A particle on a strip of three triangles with one lead

A particle hops with amplitude −1 along the bonds 1–2, 1–3, 2–3, 2–4, 3–4, 3–5, 4–5, and along semi-infinite chains: one at site 1. The graph's sites have energies ε, and the chains' sites 0. Is the bottom of the spectrum, E₀, a bound state below the band edge −2?
  (a) ε = (0, 2, 0, 1, 1)
  (b) ε = (1, 1, 0, 2, 1)
  (c) ε = (−1, −1, 1, −1, −1)
  (d) ε = (0, 0, 1, 0, 2)

Bounds are rounded outwards (lower ones down, upper ones up). Percentages come from the rounded numbers as printed.

(a) No hopping is positive, so for any positive ψ, H minus the ratios Hψ/ψ is a sum of squares. The least ratio is therefore a lower bound, even if ψ is not normalizable. Let ψ change by a factor x with each step out along a chain, where the ratio is then −x − 1/x. With x = 6/11 and ψ = (22, 15, 27, 16, 13), Hψ on the graph is
  −15 − 27 − 12 = −54, 30 − 22 − 27 − 16 = −35, −22 − 15 − 16 − 13 = −66, 16 − 15 − 27 − 13 = −39, 13 − 27 − 16 = −30
The least ratio is −27/11 there and −157/66 outside, so E₀ ≥ −27/11 ≥ −2.4546.

For an upper bound, take x = 1/2 and ψ = (6, 4, 7, 4, 3). A chain at site i has the amplitudes ψᵢx, ψᵢx², …, which add ψᵢ²x²/(1 − x²) to the squared norm and −2ψᵢ²x/(1 − x²) to the energy. Over the chains Σψᵢ² = 36, so ⟨H⟩ = [−2(24 + 42 + 28 + 16 + 28 + 21 + 12) + 32 + 16 + 9 − 36·(4/3)]/[126 + 36·(1/3)] = −111/46 ≤ −2.4130. As that is below −2, the particle binds.

Hence −2.4546 ≤ E₀ ≤ −2.4130, a gap of 10% of the trial state's binding energy (2.413 − 2 = 0.413). Numerically (uncertified) E₀ ≈ −2.4168, so the lower bound has 91% of the slack.

(b) With x = 3/5 and ψ = (19, 20, 30, 15, 14), Hψ is
  19 − 20 − 30 − 57/5 = −212/5, 20 − 19 − 30 − 15 = −44, −19 − 20 − 15 − 14 = −68, 30 − 20 − 30 − 14 = −34, 14 − 30 − 15 = −31
The least ratio is −34/15 there and −34/15 outside, so E₀ ≥ −34/15 ≥ −2.2667.

For an upper bound, take x = 3/5 and ψ = (4, 4, 6, 3, 3). Over the chains Σψᵢ² = 16, so ⟨H⟩ = [−2(16 + 24 + 24 + 12 + 18 + 18 + 9) + 16 + 16 + 18 + 9 − 16·(15/8)]/[86 + 16·(9/16)] = −213/95 ≤ −2.2421. As that is below −2, the particle binds.

Hence −2.2667 ≤ E₀ ≤ −2.2421, a gap of 10% of the trial state's binding energy (2.2421 − 2 = 0.2421). Numerically E₀ ≈ −2.2452, so the lower bound has 87% of the slack.

(c) With x = 1/3 and ψ = (20, 25, 19, 24, 17), Hψ is
  −20 − 25 − 19 − 20/3 = −212/3, −25 − 20 − 19 − 24 = −88, 19 − 20 − 25 − 24 − 17 = −67, −24 − 25 − 19 − 17 = −85, −17 − 19 − 24 = −60
The least ratio is −85/24 there and −10/3 outside, so E₀ ≥ −85/24 ≥ −3.5417.

For an upper bound, take x = 1/3 and ψ = (7, 9, 7, 9, 6). Over the chains Σψᵢ² = 49, so ⟨H⟩ = [−2(63 + 49 + 63 + 81 + 63 + 42 + 54) − 49 − 81 + 49 − 81 − 36 − 49·(3/4)]/[296 + 49·(1/8)] = −8518/2417 ≤ −3.5242. As that is below −2, the particle binds.

Hence −3.5417 ≤ E₀ ≤ −3.5242, a gap of 1.1% of the trial state's binding energy (3.5242 − 2 = 1.5242). Numerically E₀ ≈ −3.5262, so the lower bound has 89% of the slack.

(d) With x = 1/2 and ψ = (22, 25, 22, 22, 10), Hψ is
  −25 − 22 − 11 = −58, −22 − 22 − 22 = −66, 22 − 22 − 25 − 22 − 10 = −57, −25 − 22 − 10 = −57, 20 − 22 − 22 = −24
The least ratio is −66/25 there and −5/2 outside, so E₀ ≥ −2.64.

For an upper bound, take x = 1/2 and ψ = (7, 8, 7, 7, 3). Over the chains Σψᵢ² = 49, so ⟨H⟩ = [−2(56 + 49 + 56 + 56 + 49 + 21 + 21) + 49 + 18 − 49·(4/3)]/[220 + 49·(1/3)] = −1843/709 ≤ −2.5994. As that is below −2, the particle binds.

Hence −2.64 ≤ E₀ ≤ −2.5994, a gap of 6.8% of the trial state's binding energy (2.5994 − 2 = 0.5994). Numerically E₀ ≈ −2.6002, so the lower bound has 98% of the slack.